Two-electron density-matrix bounds for the nitronium ion (NO₂⁺) with N–O at 1.3 Å, (16e, 12o)

The model geometry is linear, with these bond lengths in Å: each N–O 1.11. From there N–O1 and N–O2 are set to 1.3 Å, the pieces moving rigidly. H is the Coulomb Hamiltonian of 16 electrons in the 12 natural orbitals of a ¹Ag CASSCF/cc-pVDZ solution, with 3 inner orbitals (2 ag, 1 b₁u) kept full. This finite model is defined by its integrals in double precision, and its lower bounds say nothing about the continuum.

Orbitals (D2h labels; main atomic weights):
1 (b₁u): mainly s (σ); O 2s 86%, N 2p 13%
2 (ag): mainly s (σ); O 2s 90%, N 2s 9%
3 (ag): σ(N–O); N 2s 52%, O 2p 41%
4 (b₂u), 5 (b₃u): π(N–O); N 2p 50%, O 2p 49%
6 (b₁u): σ(N–O); O 2p 61%, N 2p 36%
7 (b₂g), 8 (b₃g): nonbonding π; O 2p 99%
9 (b₂u), 10 (b₃u): π*(N–O); N 2p 50%, O 2p 49%
11 (ag): σ*(N–O); O 2p 56%, N 2s 38%
12 (b₁u): σ*(N–O); N 2p 47%, O 2p 36%

The determinant Φ with occupations |222222220000⟩ lies at −203.5198 hartree. E is H's lowest singlet eigenvalue, in millihartree (mEh) from there, and −E will be called the correlation energy. How closely does each positivity condition bound E, and what does it forbid?

Energy bounds are rounded outwards (lower ones down, upper ones up). The gaps and percentages that follow come from the printed numbers, and are rounded down where marked ≥.

⟨H⟩ is linear in the one- and two-electron density matrices (the moments), so its minimum under conditions that every state obeys is a lower bound, here certified in interval arithmetic. The minimizing moments are called the optimum. With annihilators a, occupations n = a†a and their total N, ⟨B†B⟩ ≥ 0 for any linear combination B of monomials aa (D), a†a† (Q) or a†a (G). For aaa (T1) or a†aa (T2), the three-electron terms cancel in ⟨B†B + BB†⟩ ≥ 0. The moments are spin-invariant, and obey the sum rules ⟨X(N − 16)⟩ = ⟨XS_z⟩ = 0 for X = 1 or a†a. So the 16 electrons form 36 singlet and 84 triplet pairs, and the 8 holes 10 and 18. The 858 distinct moments fill blocks of these sizes.
operators | Ag | B₁g | B₂g | B₃g | Au | B₁u | B₂u | B₃u
D, Q, spin 0 | 20 | 5 | 9 | 9 | 4 | 13 | 9 | 9
D, Q, spin 1 | 8 | 5 | 9 | 9 | 4 | 13 | 9 | 9
G, spin 0 | 28 | 10 | 18 | 18 | 8 | 26 | 18 | 18
G, spin 1 | 28 | 10 | 18 | 18 | 8 | 26 | 18 | 18
T1, spin 1/2 | 89 | 54 | 71 | 71 | 54 | 89 | 72 | 72
T1, spin 3/2 | 28 | 27 | 30 | 30 | 27 | 28 | 25 | 25
T2, spin 1/2 | 270 | 162 | 214 | 214 | 162 | 270 | 218 | 218
T2, spin 3/2 | 117 | 81 | 101 | 101 | 81 | 117 | 97 | 97

H couples Φ by V = 292 mEh to a function with occupations |222222111100⟩ that lies Δ = 990 above it, so those two alone reach about Δ/2 − √(V² + Δ²/4) = −80. Full CI (9,189 ¹Ag functions) gives a state Ψ with the leading weights |222222220000⟩ 0.802, |222222111100⟩ 0.035, |222222202000⟩ 0.016, |222222020200⟩ 0.016, |222221211010⟩ 0.012, |222221120110⟩ 0.012 and occupations 1.996, 1.996, 1.964, 1.941, 1.941, 1.934, 1.891, 1.891, 0.168, 0.168, 0.077, 0.031. Ψ proves E ≤ −358.82 and is numerically exact, so a lower bound's gap to that is its own slack. Among cheaper upper bounds, CISD (95 functions) gives −289, CISDT (555 functions) gives −320 and CISDTQ (2,199 functions) gives −350.5.

In the ladder, Pauli caps each spin orbital at one electron. An eigenvalue is the least value of a condition's mean square over B with coefficients of norm 1, and the last column has those below −10⁻⁵ of the next two conditions, at each optimum.
conditions | E ≥ | gap | gap over −E | seconds | eigenvalues
D | −35283 | 34924.18 | 9733% | 0.4 | Q −7.0, G −56
D+Pauli | −27220 | 26861.18 | 7486% | 0.4 | Q −1.0, G −14
DQ | −2935 | 2576.18 | 718% | 0.4 | G −2.6, T1 −0.47
DG | −521.2 | 162.38 | 45% | 0.5 | Q −0.18, T1 −0.16
DQG | −411.4 | 52.58 | 15% | 0.7 | T1 −0.011, T2 −0.023
DQG+T1 | −402.1 | 43.28 | 12% | 1.7 | T2 −0.016
DQG+T2 | −364.64 | 5.82 | 1.6% | 13 | –
DQG+T1+T2 | −364.64 | 5.82 | 1.6% | 13 | –

D alone lets orbital 2 [mainly s (σ)] hold 6.61 electrons, and Pauli closes 23% of the D gap.

The D+Pauli optimum violates Q, for example on orbitals 7, 8 [nonbonding π]. For B = a†₇↑a†₈↑, B†B = (1−n₇↑)(1−n₈↑) = 1 − n₇↑ − n₈↑ + n₇↑n₈↑ has the mean 0.013 in Ψ, but −1.000 in that optimum. In all, Q closes 90% of the D+Pauli gap. Imposing this inequality alone gains next to nothing. All of Q on these 2 orbitals gives E ≥ −27185, or 0.1% of the gain from Q.

The DQ optimum violates G, for example on orbitals 7, 8 [nonbonding π], 9, 10 [π*(N–O)] and 11, 12 [σ*(N–O)]. Take B₁ = a†₁₀↑a₇↑, B₂ = a†₈↑a₉↑ and B₃ = a†₁₁↓a₁₂↓.
rounded mean of | Ψ | DQ
B₁†B₁ = n₇↑(1−n₁₀↑) = n₇↑ − n₇↑n₁₀↑ | 0.915 | 0.521
B₂†B₂ = (1−n₈↑)n₉↑ = n₉↑ − n₈↑n₉↑ | 0.053 | 0.367
B₃†B₃ = (1−n₁₁↓)n₁₂↓ = n₁₂↓ − n₁₁↓n₁₂↓ | 0.015 | 0.095
B₁†B₂ = a†₇↑a₁₀↑a†₈↑a₉↑ = −a†₇↑a†₈↑a₁₀↑a₉↑ | −0.081 | −0.509
B₁†B₃ = a†₇↑a₁₀↑a†₁₁↓a₁₂↓ = a†₇↑a†₁₁↓a₁₂↓a₁₀↑ | 0.000 | 0.278
B₂†B₃ = a†₉↑a₈↑a†₁₁↓a₁₂↓ = a†₉↑a†₁₁↓a₁₂↓a₈↑ | −0.002 | 0.152
For B = B₁ + B₂ − B₃, the last column gives ⟨B†B⟩ = 0.521 + 0.367 + 0.095 − 2×0.509 − 2×0.278 − 2×0.152 = −0.895, against 0.825 in Ψ. In all, G closes 98% of the DQ gap. Imposing this 3×3 block alone gives E ≥ −2931, or 0.2% of the gain from G. All of G on these 6 orbitals gives E ≥ −2523, or 16% of that gain.

The DG optimum violates Q, for example on orbitals 7, 8 [nonbonding π]. Take B₁ = a†₈↑a†₈↓ and B₂ = a†₇↑a†₇↓.
rounded mean of | Ψ | DG
B₁†B₁ = (1−n₈↑)(1−n₈↓) = 1 − n₈↑ − n₈↓ + n₈↑n₈↓ | 0.022 | 0.006
B₂†B₂ = (1−n₇↑)(1−n₇↓) = 1 − n₇↑ − n₇↓ + n₇↑n₇↓ | 0.022 | 0.006
B₁†B₂ = a₈↓a₈↑a†₇↑a†₇↓ = a†₇↑a†₇↓a₈↓a₈↑ | 0.002 | −0.085
In the last column the cross term's size exceeds the Cauchy–Schwarz limit √(0.006×0.006) = 0.006. For B = B₁ + B₂, ⟨B†B⟩ = 0.006 + 0.006 − 2×0.085 = −0.158, against 0.048 in Ψ. In all, Q closes 68% of the DG gap. Imposing this 2×2 block alone gives E ≥ −520.4, or 0.7% of the gain from Q. All of Q on these 2 orbitals gives E ≥ −519.1, or 1.9% of that gain.

The DQG optimum violates T1, for example on orbitals 6 [σ(N–O)] and 11, 12 [σ*(N–O)]. For B = a₁₂↑a₁₁↑a₆↑ (braces are anticommutators), {B†, B} = n₆↑n₁₁↑n₁₂↑ + (1−n₆↑)(1−n₁₁↑)(1−n₁₂↑) = 1 − n₆↑ − n₁₁↑ − n₁₂↑ + n₆↑n₁₁↑ + n₆↑n₁₂↑ + n₁₁↑n₁₂↑ has the mean 0.001 in Ψ, but −0.005 in that optimum. In all, T1 closes 18% of the DQG gap. Imposing this inequality alone gives E ≥ −410.5, or 9.7% of the gain from T1. All of T1 on these 3 orbitals gives E ≥ −410.3, or 12% of that gain.

The DQG optimum violates T2, for example on orbitals 6 [σ(N–O)] and 11, 12 [σ*(N–O)]. Take B₁ = a†₆↓a₁₂↑a₁₁↑ and B₂ = a†₁₁↓a₁₂↑a₆↑.
rounded mean of | Ψ | DQG
{B₁†, B₁} = (1−n₆↓)n₁₁↑n₁₂↑ + n₆↓(1−n₁₁↑)(1−n₁₂↑) = n₆↓ − n₆↓n₁₁↑ − n₆↓n₁₂↑ + n₁₁↑n₁₂↑ | 0.926 | 0.924
{B₂†, B₂} = n₆↑(1−n₁₁↓)n₁₂↑ + (1−n₆↑)n₁₁↓(1−n₁₂↑) | 0.008 | 0.004
{B₁†, B₂} = −[n₁₂↑ + (1−n₁₂↑)]a†₁₁↑a†₁₁↓a₆↓a₆↑ = −a†₁₁↑a†₁₁↓a₆↓a₆↑ | 0.065 | 0.088
In the last column the cross term's size exceeds the Cauchy–Schwarz limit √(0.924×0.004) = 0.061. For B = B₁ − 8B₂, ⟨B†B + BB†⟩ = 0.924 + 64×0.004 − 16×0.088 = −0.228, against 0.398 in Ψ. In all, T2 closes 89% of the DQG gap. Imposing this 2×2 block alone gives E ≥ −411.1, or 0.6% of the gain from T2. All of T2 on these 3 orbitals gives E ≥ −411.0, or 0.9% of that gain.

The DQG+T1 optimum violates T2, for example on orbitals 5 [π(N–O)], 6 [σ(N–O)], 7 [nonbonding π], 10 [π*(N–O)] and 12 [σ*(N–O)]. Take B₁ = a†₁₂↑a₇↑a₅↑ and B₂ = a†₆↑a₁₀↑a₇↑.
rounded mean of | Ψ | DQG+T1
{B₁†, B₁} = n₅↑n₇↑(1−n₁₂↑) + (1−n₅↑)(1−n₇↑)n₁₂↑ = n₁₂↑ + n₅↑n₇↑ − n₅↑n₁₂↑ − n₇↑n₁₂↑ | 0.9044 | 0.8883
{B₂†, B₂} = (1−n₆↑)n₇↑n₁₀↑ + n₆↑(1−n₇↑)(1−n₁₀↑) | 0.0041 | −0.0004
{B₁†, B₂} = [n₇↑ + (1−n₇↑)]a†₅↑a†₆↑a₁₂↑a₁₀↑ = a†₅↑a†₆↑a₁₂↑a₁₀↑ | 0.0321 | 0.0310
The last column's −0.0004 for B₂ is already impossible, and the cross term makes it worse. For B = B₁ − 17B₂, ⟨B†B + BB†⟩ = 0.8883 − 289×0.0004 − 34×0.0310 = −0.2813, against 0.9979 in Ψ. In all, T2 closes 87% of the DQG+T1 gap. Imposing this 2×2 block alone gains next to nothing. All of T2 on these 5 orbitals gains next to nothing.

The optima's moments, here and above, are uncertified. In this selection, n with no arrow counts both spins, and S is an orbital's spin.
rounded mean of | Ψ | DQG+T1+T2 | DQG+T1 | DQG | DQ
n₁ | 1.996 | 1.996 | 1.993 | 1.994 | 1.921
n₂ | 1.996 | 1.996 | 1.993 | 1.993 | 1.876
n₃ | 1.964 | 1.961 | 1.956 | 1.951 | 1.427
n₄, n₅ | 1.941 | 1.937 | 1.925 | 1.925 | 1.717
n₆ | 1.934 | 1.930 | 1.932 | 1.929 | 1.174
n₇, n₈ | 1.891 | 1.885 | 1.867 | 1.866 | 1.248
n₉, n₁₀ | 0.168 | 0.179 | 0.200 | 0.200 | 0.939
n₁₁ | 0.077 | 0.083 | 0.103 | 0.107 | 1.097
n₁₂ | 0.031 | 0.033 | 0.040 | 0.042 | 0.697
a†₁₀↑a†₁₀↓a₇↓a₇↑ | −0.127 | −0.128 | −0.155 | −0.152 | −0.402
a†₉↑a†₉↓a₄↓a₄↑ | −0.092 | −0.094 | −0.113 | −0.112 | −0.019
a†₁₁↑a†₁₁↓a₆↓a₆↑ | −0.065 | −0.068 | −0.081 | −0.088 | −0.047
S₇·S₁₀ | −0.041 | −0.042 | −0.040 | −0.039 | 0.007
S₆·S₁₁ | −0.020 | −0.020 | −0.021 | −0.022 | −0.088

So −364.64 ≤ E ≤ −358.82. CISD provably holds at least 289/411.4 ≥ 70.2% of the correlation energy by DQG, and 289/364.64 ≥ 79.2% by DQG+T1+T2.